Ising model on the stretched triangular lattice, with J₁, J₂, J₄, Y and h

The infinite stretched triangular lattice consists of the integer points (x, y) with x + y even, with metric R² = x² + 5y². Each site has a spin σ = ±1, and H = Σ J σᵢσⱼ + Σ Y σᵢσⱼσₖσₗ − Σ h σᵢ, counting each pair once, with couplings labelled by symmetry class. Y acts on every image of the parallelogram (0,0), (2,0), (−1,1), (1,1) (2 per site).

class | R² | example | pairs per site
1 | 4 | (0,0) to (2,0) | 1
2 | 6 | (0,0) to (1,1) | 2
4 | 16 | (0,0) to (4,0) | 1

Bound the ground-state energy per site, E₀, for (J₁, J₂, J₄, Y, h) = (3, −1, −1, 1, 5), (5, −2, 2, 1, 2) and (−10, 8, 9, 3, 34).

With spatial averages M = ⟨σ⟩, C = ⟨σᵢσⱼ⟩ and U = ⟨σᵢσⱼσₖσₗ⟩, the energy per site is E = J₁C₁ + 2J₂C₂ + J₄C₄ + 2YU − hM. An inequality that holds in every state of a small cluster can be averaged over all the cluster's symmetry images. That makes it a linear constraint on these moments in any configuration, periodic or not. Below, a, b, c, … are the values on a cluster's sites, in order, and brackets give the classes of their pairs. Each step adds a constraint that the last optimum violates, and minimizes E again. The steps were picked from a wider search, with the final certificate known.

For (3, −1, −1, 1, 5), E = −5M + 3C₁ − 2C₂ − C₄ + 2U. Term by term, E ≥ −13 at the moments (M, C₁, C₂, C₄, U) = (1, −1, 1, 1, −1).
On the pair a (0,0), b (2,0) [in class 1], L₁ = ⟨(1−a)(1−b)⟩ = 1 − 2M + C₁ ≥ 0. It was −2 at the last optimum; now linear programming gives E ≥ −8 at (0, −1, 1, 1, −1).
On the triangle a (0,0), b (2,0), c (1,1) [ab in class 1; ac, bc in 2], ⟨(a+b−c)²⟩ = 3 + 2C₁ − 4C₂ ≥ 1, as the sum is odd, so L₂ = 1 + C₁ − 2C₂ ≥ 0. It was −2; now E ≥ −7 at (1, 1, 1, 1, −1).
On the parallelogram a (0,0), b (2,0), c (−1,1), d (1,1), add these lines, whose means follow the arrows:
  −(ac + bd) → −2C₂
  abcd → U
Over 2⁴ states the least sum is −1, so L₃ = 1 − 2C₂ + U ≥ 0. It was −2; now E ≥ −6 at (0, −1, 0, 1, −1).
On the sites of L₃, add:
  ab + cd → 2C₁
  abcd → U
Over 2⁴ states the least sum is −1, so L₄ = 1 + 2C₁ + U ≥ 0. It was −2; now E ≥ −11/2 at (1/2, 0, 0, 1, −1).
The certificate is E + 11/2 = (5/2)L₁ + L₃ + (1/4)L₄ + (1 − C₄) + (3/4)(1 + U), in which no term is negative. From above, a search of periodic cells suggests σ = −1 only at (0,0), with periods (4,0), (2,2) (4-site cell). Per cell 2 of 4, 4 of 8 and 0 of 4 pairs are antiparallel, which matches the optimum, so E₀ = −11/2.
Relative to the ordering energy (a uniformly random configuration’s energy minus this one’s), 11/2, the gap went 136%, 45%, 27%, 9.1%, 0, and dropping one constraint reopens it to 52% (L₁), 27% (L₃) or 9.1% (L₄). For general couplings the multipliers are h/2 on L₁, −J₂ on L₃, (2J₁ − h)/4 on L₄, −J₄ on (1 − C₄) and (4J₂ + 8Y + h − 2J₁)/4 on (1 + U). Varying h alone, the proof holds for 2 ≤ h ≤ 6.

For (5, −2, 2, 1, 2), E = −2M + 5C₁ − 4C₂ + 2C₄ + 2U. With L₁ to L₄, E ≥ −19/3 at (1/3, −1/3, 1/3, −1, −1/3).
On (0,0), (4,0) [in class 4], L₅ = ⟨(1−a)(1−b)⟩ = 1 − 2M + C₄ ≥ 0. It was −2/3; now E ≥ −17/3 at (0, −1/3, 1/3, −1, −1/3).
On (−2,0), (0,0), (2,0) [ab, bc in 1; ac in 4], (a+b+c)² ≥ 1 gives L₆ = 1 + 2C₁ + C₄ ≥ 0. It was −2/3; now E ≥ −5 at (1/3, −1/3, 1/3, −1/3, −1/3).
On the sites of L₃, add:
  −(b + c) → −2M
  ab + cd → 2C₁
  −(ac + ad + bd) → −3C₂
  abcd → U
Over 2⁴ states the least sum is −2, so L₇ = 2 − 2M + 2C₁ − 3C₂ + U ≥ 0. It was −2/3; now E ≥ −23/5 at (1/5, −1/5, 1/5, −3/5, −3/5).
On a (−2,0), b (0,0), c (2,0), d (−1,1), e (1,1), add:
  ac → C₄
  abde + bcde → 2U
Over 2⁵ states the least sum is −1, so L₈ = 1 + C₄ + 2U ≥ 0. It was −4/5; now E ≥ −31/7 at (1/7, −1/7, 3/7, −5/7, −1/7).
The certificate is E + 31/7 = (5/7)L₂ + (1/7)L₅ + (9/7)L₆ + (6/7)L₇ + (4/7)L₈. Take σ = −1 only where x ≡ 0, 1, 2 mod 7 (7-site cell). Per cell 4 of 7, 4 of 14 and 6 of 7 pairs are antiparallel, which matches the optimum, so E₀ = −31/7.
Relative to the ordering energy, 31/7, the gap went 43%, 28%, 13%, 3.9%, 0, and dropping one constraint reopens it to 1.6% (L₅), 24% (L₆), 13% (L₇) or 3.9% (L₈). Dropping just L₂ costs nothing. For general couplings the multipliers are (6J₄ − 3J₁ − 10J₂ − 6Y − 3h)/7 on L₂, (8J₄ + 3h − 4J₁ − 4J₂ − 8Y)/14 on L₅, (6J₁ + 6J₂ + 2J₄ − 2Y − h)/14 on L₆, (2J₁ + 2J₂ − 4J₄ + 4Y + 2h)/7 on L₇ and (2J₄ + 5Y − J₁ − J₂ − h)/7 on L₈. Varying h alone, the proof holds for 4/3 ≤ h ≤ 11/3.

For (−10, 8, 9, 3, 34), E = −34M − 10C₁ + 16C₂ + 9C₄ + 6U. With L₁ to L₈, E ≥ −57 at (1, 1, −1, 1, −1).
On (0,0), (1,1) [in class 2], L₉ = ⟨(1−a)(1−b)⟩ = 1 − 2M + C₂ ≥ 0. It was −2; now E ≥ −35 at (0, 1, −1, −1, 0).
On the sites of L₆, (a−b+c)² ≥ 1 gives L₁₀ = 1 − 2C₁ + C₄ ≥ 0. It was −2; now E ≥ −25 at (3/5, 3/5, 1/5, 1/5, −3/5).
On the sites of L₃, add:
  −(ab + cd) → −2C₁
  abcd → U
Over 2⁴ states the least sum is −1, so L₁₁ = 1 − 2C₁ + U ≥ 0. It was −4/5, but (1/3, 1/3, −1/3, −1/3, −1/3) still reaches −25.
On the sites of L₈, add:
  −(ab + bc + de) → −3C₁
  ad + ce → 2C₂
  ac → C₄
  abde + bcde → 2U
Over 2⁵ states the least sum is −2, so L₁₂ = 2 − 3C₁ + 2C₂ + C₄ + 2U ≥ 0. It was −2/3; now E ≥ −163/7 at (3/7, 3/7, −1/7, −1/7, −1/7).
The certificate is E + 163/7 = (43/7)L₅ + (76/7)L₉ + (2/7)L₁₀ + (6/7)L₁₁ + (18/7)L₁₂. Take σ = −1 only where x ≡ 0, 2 mod 7 (7-site cell). Per cell 2 of 7, 8 of 14 and 4 of 7 pairs are antiparallel, which matches the optimum, so E₀ = −163/7.
Relative to the ordering energy, 163/7, the gap went 145%, 50%, 7.4%, 7.4%, 0, and dropping one constraint reopens it to 12% (L₅), 93% (L₉), 1.6% (L₁₀), 2.7% (L₁₁) or 7.4% (L₁₂). As M = 3/7 − (3/14)L₅ − (2/7)L₉ + (1/14)L₁₀ − (2/7)L₁₁ + (1/7)L₁₂, any configuration within ε of E₀ has 3/7 − (1/3)ε ≤ M ≤ 3/7 + (1/4)ε.

The searches whose results were kept took 0.6 s.